Forces and potentials from energy bounds for ¹A₁ and ³T₂ in He₄H⁷⁺ (centred tetrahedron, R = 1.25 bohr)

Two electrons move in the continuum around fixed nuclei: He(1), He(2), He(3) and He(4) form a regular tetrahedron, at a distance R from H at its centre, where R = 1.25. In atomic units Ĥ = h₁ + h₂ + 1/r₁₂, with h = −∇²/2 − 1/r_H − 2/r_He(1) − 2/r_He(2) − 2/r_He(3) − 2/r_He(4). Energies omit the nuclear repulsion, 4·2/1.25 + 6·4/2.0412 ≈ 18.158. The point group is Td, with H at (0, 0, 0) and He(1) at (0.72, 0.72, 0.72) and the others placed by symmetry. In each of the sectors ¹A₁ (totally symmetric) and ³T₂ (transforming like z), the levels are E₀ ≤ E₁ ≤ …, with each multiplet counted once. What does an enclosure of E₀ prove about the exact state?

Bounds are rounded outwards (lower ones and ρ down, upper ones up), and the factor 2λ + 2c − s is rounded up. Relative widths come from the printed numbers.

Certified lower bounds on the levels of h include −6.735 (1a₁), −5.583 (1t₂), −4.192 (2a₁) and −3.751 (2t₂). Their sums bound the levels of Ĥ, as the repulsion is positive. Bazley's projection, 1/r₁₂ ≥ (Q r₁₂ Q)⁻¹ with Q spanned by the pairs of 18 orbitals, restores part of it:

sector | some low configurations without repulsion | Bazley's E₀ ≥ | Bazley's E₁ ≥
¹A₁ | (1a₁)² −13.470, (1t₂)² −11.166, 1a₁ 2a₁ −10.927 | −12.636 | −10.325
³T₂ | 1a₁ 1t₂ −12.318, 1a₁ 2t₂ −10.486, 1t₂ 2a₁ −9.775 | −11.726 | −9.910

A normalized ψ of K correlated Gaussians has λ = ⟨Ĥ⟩ and r = (Ĥ − λ)ψ. Even with half its kinetic energy, h is certified to stay above −9.4. So with T the electrons' kinetic energy and any s > 0, Ĥ + c ≥ (T + s)/2 for c = 18.8 + s/2. Given ρ ≤ E₁ and μ ≥ ⟨r|(Ĥ + c)⁻¹|r⟩, the weighted Temple inequality bounds λ − E₀ by ε = μ(ρ + c)/(ρ − λ). Where Bazley's bound on E₀ is closer, ε is the distance to that. The part χ of ψ orthogonal to the exact state lies above ρ and has ⟨χ|Ĥ − E₀|χ⟩ ≤ ε, so ‖χ‖² ≤ b = ε/(ρ − λ) and ⟨χ|T|χ⟩ ≤ τ = 2ε + (2λ + 2c − s)b. By hydrogen's inequality ⟨χ|1/r|χ⟩ ≤ ‖χ‖‖∇χ‖, its 1/r₁₂ is at most √(bτ), and its Σ1/r over both electrons twice that. For an operator A ≥ 0, √⟨A⟩ obeys the triangle inequality, so the exact mean lies between the two values (√⟨ψ|A|ψ⟩ ± √⟨χ|A|χ⟩)², once the larger is divided by 1 − b. Each step is rounded outwards, with μ covering the rounding of λ, and each ± has one more unit in its last digit for the rounding of the root before it. Each Σ1/r is averaged over equivalent centres.

¹A₁ has ρ = −10.325, s = 5 and c = 21.3. Some smaller bases give:

K | λ | μ | ε | b | τ | √(T in ψ) ± √τ | exact T
8 | −12.5866 | 0.0197 | 0.0494 | 0.0219 | 0.372 | 1.688 ± 0.611 | [1.1, 5.5]
16 | −12.5941 | 0.00387 | 0.0188 | 0.00829 | 0.141 | 1.693 ± 0.377 | [1.7, 4.4]
32 | −12.59573 | 0.000481 | 0.00233 | 0.00103 | 0.0175 | 1.694 ± 0.134 | [2.43, 3.35]

At K = 64 (56 s), λ = −12.595904 and μ = 4.73×10⁻⁵. Rounding up, ε = 0.000229, b = 0.000229/2.270904 = 0.000101, τ = 2·0.000229 + 12.41·0.000101 = 0.00172 and √(bτ) = 0.000417.

A | mean in ψ | its root ± √(bound in χ) | exact mean | relative width
T | 2.86919 | 1.6939 ± 0.0416 | [2.73, 3.02] | 10%
1/r₁₂ | 0.80228 | 0.8957 ± 0.0206 | [0.765, 0.840] | 9.3%
Σ1/r_H | 2.56965 | 1.6030 ± 0.0290 | [2.47, 2.67] | 7.8%
Σ1/r_He(1) | 1.71222 | 1.3085 ± 0.0290 | [1.63, 1.79] | 9.3%

³T₂ has ρ = −9.91, s = 5 and c = 21.3. Some smaller bases give:

K | λ | μ | ε | b | τ | √(T in ψ) ± √τ | exact T
16 | −11.7072 | 0.00444 | 0.0188 | 0.0105 | 0.187 | 2.018 ± 0.434 | [2.5, 6.1]
32 | −11.70891 | 0.000783 | 0.00496 | 0.00276 | 0.0491 | 2.019 ± 0.223 | [3.2, 5.1]
64 | −11.709206 | 0.000104 | 0.000659 | 0.000367 | 0.00653 | 2.0187 ± 0.0810 | [3.75, 4.42]

At K = 128 (67 s), λ = −11.7092437 and μ = 1.37×10⁻⁵. Rounding up, ε = 0.0000868, b = 0.0000868/1.7992437 = 4.83×10⁻⁵, τ = 2·0.0000868 + 14.19·4.83×10⁻⁵ = 0.000859 and √(bτ) = 0.000204.

A | mean in ψ | its root ± √(bound in χ) | exact mean | relative width
T | 4.07514 | 2.0187 ± 0.0295 | [3.95, 4.20] | 6.1%
1/r₁₂ | 0.59208 | 0.7695 ± 0.0144 | [0.570, 0.615] | 7.6%
Σ1/r_H | 2.15313 | 1.4674 ± 0.0203 | [2.09, 2.22] | 6.0%
Σ1/r_He(1) | 1.77792 | 1.3334 ± 0.0203 | [1.72, 1.84] | 6.7%

The total energy E is E₀ ∈ [λ − ε, λ] plus the centres' own [18.1575, 18.1576]. The virial theorem gives the force on a uniform stretch, −R dE/dR = E + ⟨T⟩:

state | E | E + ⟨T⟩ | dE/dR | the frame tends to
¹A₁ | [5.5613, 5.5617] | [8.2913, 8.5817] | [−6.87, −6.63] | expand
³T₂ | [6.4481, 6.4484] | [10.3981, 10.6484] | [−8.52, −8.31] | expand

The exact means are ordered (with overlapping ones in braces) as follows.
T: ¹A₁ < ³T₂
1/r₁₂: ³T₂ < ¹A₁
Σ1/r_H: ³T₂ < ¹A₁
Σ1/r_He(1): {¹A₁, ³T₂}